Choosing moments to bound the energy of a seven-site cluster with 13 bonds in the Hubbard model

The seven sites have one orbital each, and the 13 bonds are 1–2–…–7, 1–4, 2–5, 2–6, 2–7, 4–6, 4–7 and 5–7. The Hamiltonian is H = −t Σ hᵢⱼ + U Σ nᵢ↑nᵢ↓, where hᵢⱼ = Σσ (c†ᵢσ cⱼσ + h.c.) hops along a bond. Here t = 1 and U = 4, so energies are in units of t.

E₀ is the lowest energy of this finite lattice model with eight electrons. Which of 10 families of constraints raise a lower bound on it most?

Bounds are rounded outwards (lower ones down, upper ones up), and in the table of candidates, shares between 1.5% and 2% are rounded down. Unless stated otherwise, gaps and percentages come from the printed numbers.

The one-electron levels are −4, −0.732, 0 (twice), 1 (twice) and 2.732, so eight free electrons close a shell below a gap of 1.000, at a total of −9.46. With the interaction, the best determinant found, with Sᶻ = 1, gives E₀ ≤ −1.303, and a Lanczos vector of spin 1 over 1225 determinants gives E₀ ≤ −1.562. Their difference, 0.259, serves as the correlation energy.

A ground state makes the matrix ⟨A†B⟩ positive semidefinite for A, B in any list of operators, and has ⟨A†(Σnᵢ − 8)⟩ = 0, so the least ⟨H⟩ under these conditions is a lower bound. The first list has 1, cᵢσ, nᵢ, nᵢ↑nᵢ↓, cᵢ↑cᵢ↓, the spins Sᵢ and their adjoints. Averaging over spin rotations and the 24 permutations of the sites that preserve H leaves 45 unknown moments, and the bound is −4.212. No state has the optimal moments found. They make site 5 empty, single and double with probabilities p₀ = 0.000, p₁ = 1.000 and p₂ = 0.000, for which Cauchy–Schwarz limits √(⟨h₂₅⟩² + ⟨h₄₅⟩² + ⟨h₅₆⟩² + ⟨h₅₇⟩²) to √(8p₁)(√p₀ + √p₂) = 0.00, yet they have √(0.401² + 0.401² + 0.785² + 0.785²) = 1.25.

At site 5 the equations of motion are
  [c₅↑, H] = −c₂↑ − c₄↑ − c₆↑ − c₇↑ + 4n₅↓c₅↑,
  [n₅↓c₅↑, H] = 4n₅↓c₅↑ − (n₅↓c₂↑ − S⁻₅c₂↓ + c†₂↓c₅↑c₅↓) − (n₅↓c₄↑ − S⁻₅c₄↓ + c†₄↓c₅↑c₅↓) − (n₅↓c₆↑ − S⁻₅c₆↓ + c†₆↓c₅↑c₅↓) − (n₅↓c₇↑ − S⁻₅c₇↓ + c†₇↓c₅↑c₅↓).
They suggest some of these 10 candidates, each taken together with adjoints, spin-rotated images and i ↔ j:
- Hubbard operators: nᵢ↓cᵢ↑ on the 7 sites
- bond hops: c†ᵢσ cⱼσ′ on the 13 bonds
- bond pairs: cᵢσ cⱼσ′ on the 13 bonds
- spin-dressed electrons: Sᶻᵢcⱼ↑ + S⁻ᵢcⱼ↓ on the 13 bonds
- charge-dressed electrons: nᵢcⱼ↑ on the 13 bonds
- spin-3/2 operators: S⁺ᵢcⱼ↓ on the 13 bonds
- distant spin dressings: Sᶻᵢcₖ↑ + S⁻ᵢcₖ↓ on the 8 pairs i, k two bonds apart
- three-site operators: the spin-½ parts of c†cc, one factor per site, on the 26 connected triples
- two-site density matrices: ρ ⪰ 0 on the 13 bonds
- stationarity conditions: ⟨[H, A†B]⟩ = 0, true of any eigenstate, for A and B of the form cᵢ↑ or nᵢ↓cᵢ↑

Each round tries every candidate left. The table gives the share of the remaining gap that it closes, and the best is kept. A row ends when its family is kept. We stop after six rounds. Figures for sets whose bounds aren't printed use unrounded values.

candidate | round 1 | round 2 | round 3 | round 4 | round 5 | round 6
Hubbard operators | 51%
bond hops | 40% | 16% | 5% | 10% | 3% | 1.7%
bond pairs | 16% | 0% | 0% | 10% | 11% | 14%
spin-dressed electrons | 0% | 65%
charge-dressed electrons | 14% | 23% | 11% | 57%
spin-3/2 operators | 0% | 0% | 12% | 0% | 1% | 0%
distant spin dressings | 0% | 40% | 58% | 39% | 52%
three-site operators | 0% | 15% | 58%
two-site density matrices | 21% | 37% | 3% | 6% | 6% | 11%
stationarity conditions | 0% | 1% | 1% | 6% | 16% | 15%

round | added | moments | largest block | seconds for the kept set | E₀ ≥ | gap/correlation energy
1 | Hubbard operators | 60 | 8 | 0.03 | −2.861 | 502%
2 | spin-dressed electrons | 121 | 17 | 0.08 | −2.017 | 176%
3 | three-site operators | 507 | 53 | 1.6 | −1.754 | 74%
4 | charge-dressed electrons | 522 | 62 | 2.2 | −1.645 | 32%
5 | distant spin dressings | 571 | 68 | 2.5 | −1.602 | 15%
6 | stationarity conditions | 572 | 68 | 1.8 | −1.596 | 13%

The spin-dressed electrons work together with the Hubbard operators: they raise the bound by under 0.001 in round 1, but by 0.844 in round 2. Once the Hubbard operators are in, the gain from bond hops falls from 1.056 to 0.213. Leaving one family out of the final set multiplies its gap by 14 (Hubbard operators), 7.8 (spin-dressed electrons), 4.9 (three-site operators), 3.4 (charge-dressed electrons), 2.1 (distant spin dressings) and 1.18 (stationarity conditions).

Here are some uncertified moments of the optima found, beside the symmetry-averaged trial state's. Spin correlations are left out where the energy needn't fix them yet.

moment | round 1 | round 2 | round 6 | trial state
⟨n₁⟩ | 1.188 | 1.124 | 1.115 | 1.114
⟨n₂⟩ | 1.145 | 1.153 | 1.097 | 1.039
⟨n₅⟩ | 1.111 | 1.149 | 1.192 | 1.232
⟨n₁↑n₁↓⟩ | 0.209 | 0.159 | 0.150 | 0.148
⟨n₂↑n₂↓⟩ | 0.188 | 0.207 | 0.178 | 0.131
⟨n₅↑n₅↓⟩ | 0.132 | 0.178 | 0.213 | 0.241
⟨h₁₂⟩ | 0.816 | 0.725 | 0.704 | 0.701
⟨h₂₅⟩ | 0.416 | 0.452 | 0.418 | 0.417
⟨h₅₆⟩ | 0.621 | 0.488 | 0.484 | 0.463
⟨S₁·S₂⟩ | – | −0.220 | −0.275 | −0.310
⟨S₂·S₅⟩ | – | −0.053 | 0.042 | 0.080
⟨S₅·S₆⟩ | – | −0.025 | 0.073 | 0.126

The mean occupations per one-electron orbital, each rounded on its own, are:

level | round 1 | round 2 | round 6 | trial state
−4.000 | 1.999 | 1.979 | 1.969 | 1.971
−0.732 | 1.933 | 1.846 | 1.794 | 1.835
0.000 | 1.200 | 1.112 | 1.075 | 1.000
1.000 | 0.801 | 0.905 | 0.950 | 1.000
2.732 | 0.068 | 0.140 | 0.187 | 0.194

With the multipliers checked in interval arithmetic, the families kept give −1.596 ≤ E₀ ≤ −1.562. For other values of U, here is the bracket with the first list and Hubbard operators, and the share of it that one more family closes.

U | −8 | −2 | 1 | 2 | 8 | 16
E₀ ≤ | −35.325 | −15.188 | −6.789 | −4.493 | 3.171 | 11.667
E₀ ≥ | −36.291 | −15.359 | −6.892 | −5.358 | 1.678 | 10.144
bond hops | 19% | 47% | 55% | 27% | 13% | 13%
bond pairs | 0% | 0% | 20% | 5% | 0% | 0%
spin-dressed electrons | 23% | 59% | 86% | 68% | 67% | 69%
charge-dressed electrons | 60% | 68% | 76% | 17% | 29% | 35%
spin-3/2 operators | 0% | 0% | 0% | 0% | 0% | 0%
distant spin dressings | 12% | 43% | 51% | 33% | 39% | 33%
three-site operators | 22% | 85% | 64% | 17% | 13% | 10%
two-site density matrices | 41% | 35% | 50% | 32% | 39% | 49%
stationarity conditions | 2% | 4% | 3% | 2% | 0.4% | 0.2%